The magnetization curve of the spin-1 XXZ two-leg ladder with single-ion anisotropy

Each cell n ∈ ℤ has spins aₙ and bₙ of length 1 (ħ = 1), and

H = H₀ − h Sᶻ_total, with H₀ = Σₙ [aˣₙaˣₙ₊₁ + aʸₙaʸₙ₊₁ + bˣₙbˣₙ₊₁ + bʸₙbʸₙ₊₁ − 0.5 (aᶻₙaᶻₙ₊₁ + bᶻₙbᶻₙ₊₁ + aᶻₙbᶻₙ) + aˣₙbˣₙ + aʸₙbʸₙ + 0.5 [(aᶻₙ)² + (bᶻₙ)²]].

Bound M, the ground state's Sᶻ per cell, for h ≥ 0.

Bounds on energies, M and h are rounded outwards (lower ones down, upper ones up). Widths come from the printed bounds.

Let e(h) be the ground-state energy per cell. At h = 1.4, the translates of

K = aˣ₂aˣ₃ + aʸ₂aʸ₃ + bˣ₁bˣ₂ + bʸ₁bʸ₂ − 0.5 aᶻ₂aᶻ₃ − 0.5 bᶻ₁bᶻ₂ + aˣ₂bˣ₂ + aʸ₂bʸ₂ − 0.5 aᶻ₂bᶻ₂ + 0.55 (aᶻ₂)² − 0.05 (aᶻ₃)² − 0.05 (bᶻ₁)² + 0.55 (bᶻ₂)² − 1.05 aᶻ₂ − 0.35 aᶻ₃ − 0.35 bᶻ₁ − 1.05 bᶻ₂

add up to H. The lowest sectors of K begin at −3.403 for total Sᶻ = 1 (16 states), −3.635 for 2 (10), −3.620 for 3 (4) and −3.3 for 4 (1). So e(1.4) ≥ −3.635.

Below, L ≤ e comes in the same way from clusters of up to seven spins, with optimized weights. These are separate certificates, which are not printed, and L(1.4) = −3.566 improves on the bound from K. A matrix-product state with ⟨H₀⟩ ≤ ε and magnetization m (both rounded safely) gives e ≤ U = ε − hm, rounded up. Reversing all spins shows that M ≥ 0 for h > 0. A ground state at h is a trial state at h′, so (h′ − h)M ≤ U(h) − L(h′), and the best h′ on each side gives the last column. A cluster certificate proves M = 2 for h > 2.001.

h | ε | m | U | L | proved M
0 | −2.6211 | 0 | −2.6211 | −2.688 | within ±0.34
0.2 | −2.6027 | 0.1833 | −2.6393 | −2.701 | 0 to 0.53
0.4 | −2.5476 | 0.3671 | −2.6944 | −2.757 | 0.01 to 0.69
0.6 | −2.4553 | 0.5517 | −2.7863 | −2.849 | 0.21 to 0.88
0.8 | −2.3252 | 0.7374 | −2.9151 | −2.969 | 0.39 to 1.06
1 | −2.1564 | 0.925 | −3.0814 | −3.137 | 0.58 to 1.22
1.2 | −1.9472 | 1.1152 | −3.2854 | −3.336 | 0.79 to 1.41
1.4 | −1.6949 | 1.3092 | −3.5277 | −3.566 | 0.97 to 1.58
1.6 | −1.3947 | 1.5092 | −3.8094 | −3.847 | 1.21 to 1.73
1.8 | −1.0362 | 1.7199 | −4.132 | −4.158 | 1.42 to 1.85
2 | −0.49999 | 2 | −4.49999 | −4.50001 | 1.70 to 2
2.2 | −0.5 | 2 | −4.9 | −4.9 | 2

The trial magnetization rises at every step of this grid until it saturates.

At h = 1, the rows 0.6 and 1.4 give (−2.849 + 3.0814)/0.4 ≤ M ≤ (−3.0814 + 3.566)/0.4. That interval depends on the cluster (a run of sites in the order a₁, b₁, a₂, …) as follows.

best of up to three clusters of each length, by the sum of both L | L(0.6) | L(1.4) | M(1) | width, as a part of saturation | time
a₁…b₂ | −2.975 | −3.635 | 0.26 to 1.39 | 57% | 0.08 s
a₁…a₃ | −2.905 | −3.614 | 0.44 to 1.34 | 45% | 0.3 s
a₁…b₃ | −2.861 | −3.586 | 0.55 to 1.27 | 36% | 0.8 s
first table (up to 7 spins) | −2.849 | −3.566 | 0.58 to 1.22 | 32% | 4 s

The rounded table can't prove an exactly flat plateau, but it limits how wide one can be. A state of magnetization M has ⟨H₀⟩ ≥ L + hM for every row of the first table. To be a ground state it must lie at or below every trial energy, which is possible only between the fields listed here for chosen values of M.

M | ⟨H₀⟩ ≥ | lowest h | highest h
0 | −2.688 | 0 | (−2.5476 + 2.688)/0.3671 ≤ 0.39
1 | −2.136 | (−2.136 + 2.3252)/(1 − 0.7374) ≥ 0.72 | (−1.6949 + 2.136)/(1.3092 − 1) ≤ 1.43